The ground-state spin of Cr₆Fe as a three-bladed propeller of triangles

Site 1 is Fe³⁺ (s = 5/2); sites 2…7 are Cr³⁺ (s = 3/2). H = Σ J Sᵢ·Sⱼ over 9 bonds (model values, cm⁻¹):
J = 10 on 1–2, 1–3, 1–4, 1–5, 1–6, 1–7
J = 6 on 2–3, 4–5, 6–7
Without diagonalizing, which total spin from 1/2 to 23/2 has the least energy E(S)? M is the total Sᶻ.

Bounds are rounded outwards (lower ones down, upper ones up). Differences and the percentage come from the printed bounds.

Lieb–Mattis fails on the loop 1–2–3–1, with its 3 antiferromagnetic bonds. A best collinear state turns 2…7 down and frustrates 2–3, 4–5, 6–7, for an energy −265.5 + 2×40.5 = −184.5 and |M| = 13/2.

S(A) sums the spins on the sites A, and a ⊗ b → c gives the sizes of two spins and of their sum. In a coupled state Sᵢ acts as gᵢS(A) (projection theorem), with g = 1 at first. Joining A to B adds the energy K times the product S(A)·S(B), where K = Σ J gᵢgⱼ over the bonds between them:
  Align S(2…7) to 9: g = 1/6, inner bonds 3×6×2.25 = 40.5.
  S₁ with S(2…7), 5/2 ⊗ 9 → 13/2: product (48.75 − 8.75 − 90)/2 = −25, K = 6×10×(1/6) = 10, energy −250.
So min E ≤ 40.5 − 250 = −209.5, with S = 13/2. DMRG finds nothing lower, which leaves E(13/2) ≤ −209.5. Any sector with a lower bound above that is out.

Split H − (752/9)M into solvable pieces and their symmetry images, whose minima add up to a lower bound. M′ is a piece's own M:
  6 S₂·S₃ − 18M′ is least at 3/2 ⊗ 3/2 → 2: 6×(−3/4) − 18×2 = −81/2; likewise S₄·S₅ and S₆·S₇
  (40/27) S₁·S(2,3,4,5) − (220/27)M′ is least at 5/2 ⊗ 6 → 9/2: (40/27)×(−13) − (220/27)×(9/2) = −1510/27; likewise S₁·S(2,3,6,7) and S₁·S(4,5,6,7)
  (38/27) S₁·S(2…6) − (266/27)M′ is least at 5/2 ⊗ 15/2 → 6: (38/27)×(−61/4) − (266/27)×6 = −4351/54 [6 images]
Bonds in several pieces get their full J: 2×40/27 + 5×38/27 = 10 on 1–2 (and bonds equivalent by symmetry). The pieces' fields total 6×266/27 + 3×220/27 = 752/9 on 1; 18 + 5×266/27 + 2×220/27 = 752/9 on 2…7. The sum is −3×81/2 − 3×1510/27 − 6×4351/54 = −13909/18, so at M = S, E(S) ≥ −13909/18 + (752/9)S. That reaches −209.5 at S ≈ 6.74, and excludes S ≥ 15/2.

A moment bound minimizes ⟨H⟩ requiring only ⟨O†O⟩ ≥ 0 for spin polynomials O of a given degree (at degree 3, scalars and vectors on connected sites), and that S² acts as S(S+1) in the moments used. Optimality adds two facts about a sector's lowest state: ⟨[H, Sᵢ·Sⱼ×Sₖ]⟩ = 0, and ⟨[O, [H, O]]⟩ ≥ 0 for O = Σ c Sᵢ·Sⱼ. Certified bounds on E(S) (costs are for S = 13/2), with a dash where one wasn't run:
S | multiplets | degree 1 (3 moments, <0.1 s) ≥ | degree 2 (20, <0.1 s) ≥ | + optimality (20, <0.1 s) ≥ | + degree 3 (52, 0.2 s) ≥ | trial ≤
1/2 | 240 | −166.00 | – | – | – | –
3/2 | 426 | −188.33 | – | – | – | –
5/2 | 524 | −207.51 | −177.76 | – | – | –
7/2 | 525 | −224.42 | −188.77 | – | – | –
9/2 | 450 | −239.23 | −197.74 | – | – | –
11/2 | 335 | −252.00 | −204.63 | −204.63 | −204.51 | −202.49
13/2 | 216 | −262.73 | −209.51 | −209.51 | −209.51 | −209.50
15/2 | 120 | −271.45 | −134.51 | −134.51 | −134.51 | −134.49
The spins not listed are already excluded.

Degree 1 removes S = 1/2, 3/2 and 5/2; degree 2 removes S = 7/2, 9/2 and 11/2. E(13/2) is enclosed to 0.01 cm⁻¹ (0.0048% of 209.5). So the ground state has S = 13/2, as the collinear state suggests. The lowest level of another spin lies between −204.51 + 209.5 = 4.99 and −202.49 + 209.51 = 7.02 cm⁻¹ higher.

Uncertified mean ⟨Sᶻᵢ⟩ at M = S = 13/2 in the last relaxation (trial state in brackets): −2.17 (−2.17) on {1}, 1.44 (1.44) on {2…7}. Over all sites they add up to M, apart from rounding.